Density-matrix conditions for a 12-site piece of the triangular lattice in the Hubbard model

The sites, with one orbital each, lie on a triangular grid:

   1   2   3   4   5
 6   7           8   9  10
  11                  12

The 17 nearest-neighbour bonds are 1–2–3–4–5, 6–7, 8–9–10, 1–6, 1–7, 2–7, 4–8, 5–8, 5–9, 6–11, 7–11, 9–12 and 10–12. The Hamiltonian is H = −t Σ hᵢⱼ + U Σ nᵢ↑nᵢ↓, where hᵢⱼ = Σσ (c†ᵢσ cⱼσ + h.c.) hops along a bond. Here t = 1 and U = 8, so energies are in units of t.

We bound E₀, the lowest energy of this finite lattice model with 10 electrons and any spin, by minimizing ⟨H⟩ under conditions that every two-electron density matrix obeys. The dual solutions are verified in interval arithmetic.

Bounds are rounded outwards (lower ones down, upper ones up). Gaps, gains and their percentages come from the printed numbers.

The one-electron levels are −3.006, −2.869, −1.681, −1.032, −0.207, 0.474, 1 (three times), 1.538, 1.716 and 2.066, so 10 free electrons close a shell below a gap of 0.681. The best determinant found, which breaks spin symmetry with |n↑ − n↓| up to 0.93, gives E₀ ≤ −6.839 and a Lanczos vector of spin 0 over 627,264 determinants gives E₀ ≤ −9.263, a correlation energy of 2.424.

Averaged over spin rotations and the four permutations of the sites that preserve H, the one- and two-electron density matrices have 2967 distinct entries, which fix ⟨H⟩ and are tied by ⟨Σnᵢ⟩ = 10 and ⟨c†c(Σnᵢ − 10)⟩ = 0. Condition D asks for ⟨A†A⟩ ≥ 0 for every combination A of products cc, which gives blocks of 78 singlet and 66 triplet pairs. Alone, it lets all 45 electron pairs take the ground state of two electrons with the one-body terms divided by 9. That energy is at least −0.6531 for a singlet and −0.6528 for a triplet, so E₀ ≥ 45×(−0.6531) = −29.3895. This puts 5.85 electrons in one orbital.

Q does the same for c†c†, and G for c†c less a constant, with 144 charge and 144 spin operators. T1 and T2 ask for ⟨A†A + AA†⟩ ≥ 0 with A made of ccc or of c†cc, in which three-electron terms cancel. Here their terms lie on at most two sites or on one of the 22 connected triples. Symmetry splits the blocks further.

conditions | largest block | seconds | E₀ ≥ | gap/correlation energy
DQ | 57 | 11 | −14.274 | 207%
DG | 102 | 13 | −11.000 | 72%
DQG | 102 | 17 | −10.657 | 58%
DQG + T1 | 123 | 18 | −10.195 | 38%
DQG + T2 terms within a bond | 102 | 17 | −10.506 | 51%
DQG + T2 terms on any two sites | 286 | 26 | −10.053 | 33%
DQG + T1 + T2 | 379 | 47 | −9.720 | 19%

The optima found violate the missing conditions by these lowest eigenvalues, for A with a unit vector of coefficients over distinct products of spin orbitals.

optimum | Q (singlet, triplet) | G (charge, spin) | T1 (spin ½, 3/2) | T2 (spin ½, 3/2)
D | −4.0, −4.0 | −20, −23 | −3.8, −1.5 | −10, −8.7
DQ | imposed | −0.55, −0.73 | −0.13, −0.063 | −0.71, −0.72
DG | −0.073, −0.0033 | imposed | −0.066, −0.026 | −0.093, −0.064
DQG | imposed | imposed | −0.064, −0.024 | −0.087, −0.060
DQG + T1 | imposed | imposed | imposed | −0.056, −0.052

A most violated T2 operator at the DQG optimum has 1%, 71% and 28% of its weight on one, two and three sites. Of the 0.937 that T1 and T2 gain together, T1 alone brings 49% and T2 within bonds 16%. Taking one block out of DQG lowers its unrounded bound by 1.917 for D's singlets, 0.702 for G's spin block, 0.343 for Q's singlets, 0.076 for G's charge block and 0.017 for D's triplets, and by under 0.001 for Q's triplets. Some of the uncertified optimal moments compare with the symmetry-averaged trial state's as follows.

moment | DQ | DQG | all five | trial state
⟨n₁⟩ | 0.850 | 0.845 | 0.835 | 0.824
⟨n₂⟩ | 0.867 | 0.858 | 0.864 | 0.854
⟨n₃⟩ | 0.884 | 0.901 | 0.932 | 0.961
⟨n₄⟩ | 0.863 | 0.856 | 0.876 | 0.943
⟨n₅⟩ | 0.793 | 0.796 | 0.791 | 0.793
⟨n₁↑n₁↓⟩ | 0.006 | 0.018 | 0.025 | 0.030
⟨n₂↑n₂↓⟩ | 0.012 | 0.024 | 0.035 | 0.036
⟨n₃↑n₃↓⟩ | 0.015 | 0.020 | 0.033 | 0.036
⟨n₄↑n₄↓⟩ | 0.010 | 0.021 | 0.033 | 0.041
⟨n₅↑n₅↓⟩ | 0.003 | 0.021 | 0.026 | 0.030
⟨h₁₂⟩ | 1.008 | 0.736 | 0.739 | 0.839
⟨h₁₆⟩ | 0.340 | 0.545 | 0.494 | 0.331
⟨h₁₇⟩ | 0.935 | 0.756 | 0.802 | 0.910
⟨h₂₃⟩ | 0.920 | 0.763 | 0.731 | 0.537
⟨h₂₇⟩ | 0.664 | 0.652 | 0.673 | 0.676
⟨S₁·S₂⟩ | −0.640 | −0.232 | −0.246 | −0.333
⟨S₁·S₆⟩ | −0.040 | −0.133 | −0.121 | −0.066
⟨S₁·S₇⟩ | −0.529 | −0.191 | −0.198 | −0.213
⟨S₂·S₃⟩ | −0.513 | −0.288 | −0.276 | −0.169
natural occupation 4 | 1.851 | 1.543 | 1.531 | 1.527
natural occupation 5 | 1.460 | 1.079 | 1.115 | 1.385
natural occupation 6 | 0.252 | 0.551 | 0.597 | 0.561
natural occupation 7 | 0.149 | 0.365 | 0.397 | 0.431

As U varies, the first three rungs give these lower bounds.

U | best determinant | trial spin | E₀ ≤ | DQ | DG | DQG | last gap/correlation energy
−4 | −27.308 | 0 | −29.131 | −181.468 | −29.764 | −29.577 | 24%
1 | −15.436 | 0 | −15.604 | −16.214 | −15.660 | −15.643 | 23%
2 | −13.303 | 0 | −13.974 | −15.519 | −14.196 | −14.139 | 25%
4 | −9.913 | 0 | −11.649 | −14.824 | −12.409 | −12.261 | 35%
8 | −6.839 | 0 | −9.263 | −14.274 | −11.000 | −10.657 | 58%
16 | −4.905 | 0 | −7.511 | −13.913 | −10.215 | −9.588 | 80%